A waveguide of width 3 with two bulges

x | 0 | 6 | 8 | 14 | 17 | 21
ceiling | 3 | 6 | 4 | 4 | 6 | 3
floor | 0 | 0 | 0 | 0 | 0 | 0

Two hard walls run straight between these heights, and level beyond them. Bound the eigenvalues λₙ of −∇² below the continuum.

Bounds are rounded outwards (lower ones down, upper ones up), and all levels with the potential V are rounded down. Gaps and percentages come from the printed numbers.

The continuum's edge is π²/9 = 1.096623. A cross-section of width w costs at least V = π²/w², so the lowest level of −f″ + Vf is a lower bound. Trial states f(x) times the local transverse ground state instead see W = V + (π²(a² + ab + b²)/3 + (a − b)²/4)/w², where a and b are the floor's and ceiling's slopes. So every level of −f″ + Wf is an upper bound (Born–Huang).

x | w | a, b | Ww²
0 to 6 | 3 to 6 | 0, 1/2 | 13π²/12 + 1/16 = 10.75
6 to 8 | 6 to 4 | 0, −1 | 4π²/3 + 1/4 = 13.41
8 to 14 | 4 | 0, 0 | π² = 9.870
14 to 17 | 4 to 6 | 0, 2/3 | 31π²/27 + 1/9 = 11.44
17 to 21 | 6 to 3 | 0, −3/4 | 19π²/16 + 9/64 = 11.86

At the energy edge − κ², the solution that decays on the left starts with f′/f = κ. By Sturm, a level lies lower exactly if f has a node or ends with f′/f < −κ. In unit steps, integrate with each step's least V at κ = 0.82, and with its largest W at κ = 0.7. The integration carries unrounded values.

to x | w there | least V | f′/f | largest W | f′/f
1 | 7/2 | 0.806 | 0.670 | 1.195 | 0.752
2 | 4 | 0.617 | 0.522 | 0.878 | 0.592
3 | 9/2 | 0.487 | 0.386 | 0.672 | 0.416
4 | 5 | 0.395 | 0.257 | 0.531 | 0.237
5 | 11/2 | 0.326 | 0.123 | 0.430 | 0.039
6 | 6 | 0.274 | −0.031 | 0.356 | −0.225
7 | 5 | 0.274 | −0.196 | 0.536 | −0.386
8 | 4 | 0.395 | −0.281 | 0.838 | −0.267
9 | 4 | 0.617 | −0.136 | 0.617 | −0.350
10 | 4 | 0.617 | 0.052 | 0.617 | −0.523
11 | 4 | 0.617 | 0.222 | 0.617 | −1.070
12 | 4 | 0.617 | 0.334 | 0.617 | node
13 | 4 | 0.617 | 0.392 | 0.617 | –
14 | 4 | 0.617 | 0.419 | 0.617 | –
15 | 14/3 | 0.453 | 0.316 | 0.715 | –
16 | 16/3 | 0.347 | 0.179 | 0.525 | –
17 | 6 | 0.274 | 0.018 | 0.402 | –
18 | 21/4 | 0.274 | −0.138 | 0.430 | –
19 | 9/2 | 0.358 | −0.239 | 0.586 | –
20 | 15/4 | 0.487 | −0.232 | 0.843 | –
21 | 3 | 0.702 | 0.029 | 1.318 | –

The first ends above −0.82 with no node, so no level is below 0.4242. The second has a node, so λ₁ ≤ 0.6067. These and finer steps give these levels, where with V only the first is a bound:

step | levels with V | with W
1 | 0.4365, 0.4490, 0.6865, 0.7844, 0.9376, 1.09362 | 0.5939, 0.6220, 0.7695, 0.9738
1/4 | 0.4654, 0.4808, 0.7076, 0.8261, 0.9732 | 0.5483, 0.5703, 0.7478, 0.9216, 1.0582
1/32 | 0.4750, 0.4914, 0.7136, 0.8390, 0.9850 | 0.5364, 0.5572, 0.7420, 0.9066, 1.0439

Cutting off a lead 1.5 widths down with a Robin wall of coefficient κ leaves a tail that costs at least its threshold minus κ². So λₙ is at least the smaller of that and the cut region's n-th level, which finite elements bound by Lehmann–Goerisch. The same functions, with tails that decay at the rate κ, give upper bounds. Binding is the edge minus the upper bound.

n | κ | lower | upper | binding/edge | gap/binding
1 | 0.7649 | 0.511302 | 0.511303 | 53.4% | 0.00017%
2 | 0.7515 | 0.531660 | 0.531662 | 51.5% | 0.00035%
3 | 0.6062 | 0.728998 | 0.728999 | 33.5% | 0.00027%
4 | 0.4666 | 0.878768 | 0.878771 | 19.9% | 0.0014%
5 | 0.2824 | 1.01683 | 1.01684 | 7.28% | 0.013%

Neumann cuts at x = 0 and 21 leave level 6 at or above 1.150, so exactly five levels lie below the edge. Of the binding energies of the first five, in steps of 1/32, V gives 106%, 107%, 104%, 118% and 140%, and W gives 96%, 95%, 96%, 87% and 66%.